Lower bounds from smaller clusters, for charges (+3, +3, −2, −2) of masses (3, 2, 1, 1)

Four point charges move in continuous three-dimensional space, with H = Σ pᵢ²/2mᵢ + Σᵢ<ⱼ qᵢqⱼ/rᵢⱼ and ħ = 1. Particles 1 to 4 have charges +3, +3, −2, −2 and masses 3, 2, 1, 1. E is the bottom of the spectrum, at zero total momentum, with identical particles symmetric in space. Labels such as 13 name groups of particles. Bound E by splitting H.

Bounds are rounded outwards (lower ones down, upper ones up), with each ν in the sums over pairs rounded down. Gaps, and percentages of them, come from the printed numbers.

If H is split into pieces, E is at least the sum of their ground energies. An attraction −g/r with kinetic energy νk²/2, where the momentum k is conjugate to the separation, has the ground energy −g²/(2ν). An isolated pair has ν = 1/mᵢ + 1/mⱼ:
attracting pairs | g | ν | energy alone
13, 14 | 6 | 4/3 | −13.5
23, 24 | 6 | 1.5 | −12

Drop the repulsions (12, 34) and divide each particle's kinetic energy equally among its attractions. Rounded down, the pairs get ν₁₃ = ν₁₄ = 2/3; ν₂₃ = ν₂₄ = 0.75, so E ≥ −½[2 × 36/(2/3) + 2 × 36/0.75] = −102.000. Better, particle 1 gives 0.5 to 13 and 0.5 to 14; 2 gives 0.5 to 23 and 0.5 to 24; 3 gives 0.54 to 13 and 0.46 to 23; 4 gives 0.54 to 14 and 0.46 to 24. Then ν₁₃ = ν₁₄ = 0.7066; ν₂₃ = ν₂₄ = 0.71, and E ≥ −½[2 × 36/0.7066 + 2 × 36/0.71] ≥ −101.653.

At zero total momentum p₁ can be eliminated, and any combination Σcₙpₙ with cⱼ − cᵢ = 1 (and c₁ = 0) is conjugate to the separation of i and j. A semidefinite program picks
k₁₃ = 0.422p₂ + p₃ + 0.253p₄, ν₁₃ = 0.973
k₁₄ = 0.422p₂ + 0.253p₃ + p₄, ν₁₄ = 0.973
k₂₃ = −0.485p₂ + 0.515p₃ − 0.151p₄, ν₂₃ = 1.03
k₂₄ = −0.485p₂ − 0.151p₃ + 0.515p₄, ν₂₄ = 1.03
To three decimals, Σνk² is 0.831p₂² + 1.332p₃² + 1.332p₄² + 0.665p₂·p₃ + 0.665p₂·p₄ + 0.664p₃·p₄, and twice the kinetic energy is 0.833p₂² + 1.333p₃² + 1.333p₄² + 0.667p₂·p₃ + 0.667p₂·p₄ + 0.667p₃·p₄. Unrounded, the latter minus the former is positive semidefinite. So E ≥ −½[2 × 36/0.973 + 2 × 36/1.03] ≥ −71.951.

A triple can also keep part of a repulsion. Each takes a positive part of the kinetic form, which fixes its three ν (rounded here, with their shares of the isolated values; the rest of each is spent in triples that lack that pair). Its energy is at least inf (hφ)/φ for its Hamiltonian h and any φ > 0 (Barta). Here log φ is a polynomial of 255 terms in compactified distances, and Bernstein expansions verify the infimum. With optimized shares:
134: potential −2.16/r₁₃ − 2.16/r₁₄ + 2.44/r₃₄, with ν₁₃ = 0.4403 (33%), ν₁₄ = 0.4403 (33%), ν₃₄ = 0.0726 (3.6%). Its pair 13 alone would have −5.298, and the triple is above −5.3948.
234: potential −1.44/r₂₃ − 1.44/r₂₄ + 1.56/r₃₄, with ν₂₃ = 0.3491 (23%), ν₂₄ = 0.3491 (23%), ν₃₄ = 0.0281 (1.4%). Its pair 23 alone would have −2.970, and the triple is above −3.1681.
123 (and likewise 124): potential −3.84/r₁₃ − 4.56/r₂₃ + 4.5/r₁₂, with ν₁₃ = 0.8690 (65%), ν₂₃ = 1.1009 (73%), ν₁₂ = 0.0876 (11%). Its pair 23 alone would have −9.444, and the triple is above −9.6406.
So E ≥ −5.3948 − 3.1681 − 2 × 9.6406 ≥ −27.845.

From above, the separately calculated fragments 13 + 24 give E ≤ −25.500, which 200 correlated Gaussians don't improve. Relative to that energy:
pieces | E ≥ | gap | seconds
pairs, equal shares | −102.000 | 300% | –
pairs, tuned shares | −101.653 | 299% | –
pairs, mixed momenta | −71.951 | 182% | 0.02
triples | −27.845 | 9.2% | 54
Thus −27.845 ≤ E ≤ −25.500, from the row for triples. Triples close 95% of the gap that pairs leave.

The rest is uncertified. The triples' own trial energies add up to −27.719, so up to about 5.4% of their gap comes from bounding them, and the rest from the splitting. With the repulsions dropped, the best triples would give about −69.3. The last column is the loss, relative to |E|, of the best splitting without that triple and its copies.
triple | loss without it
134 | 13%
234 | 9.2%
123 (×2) | 108%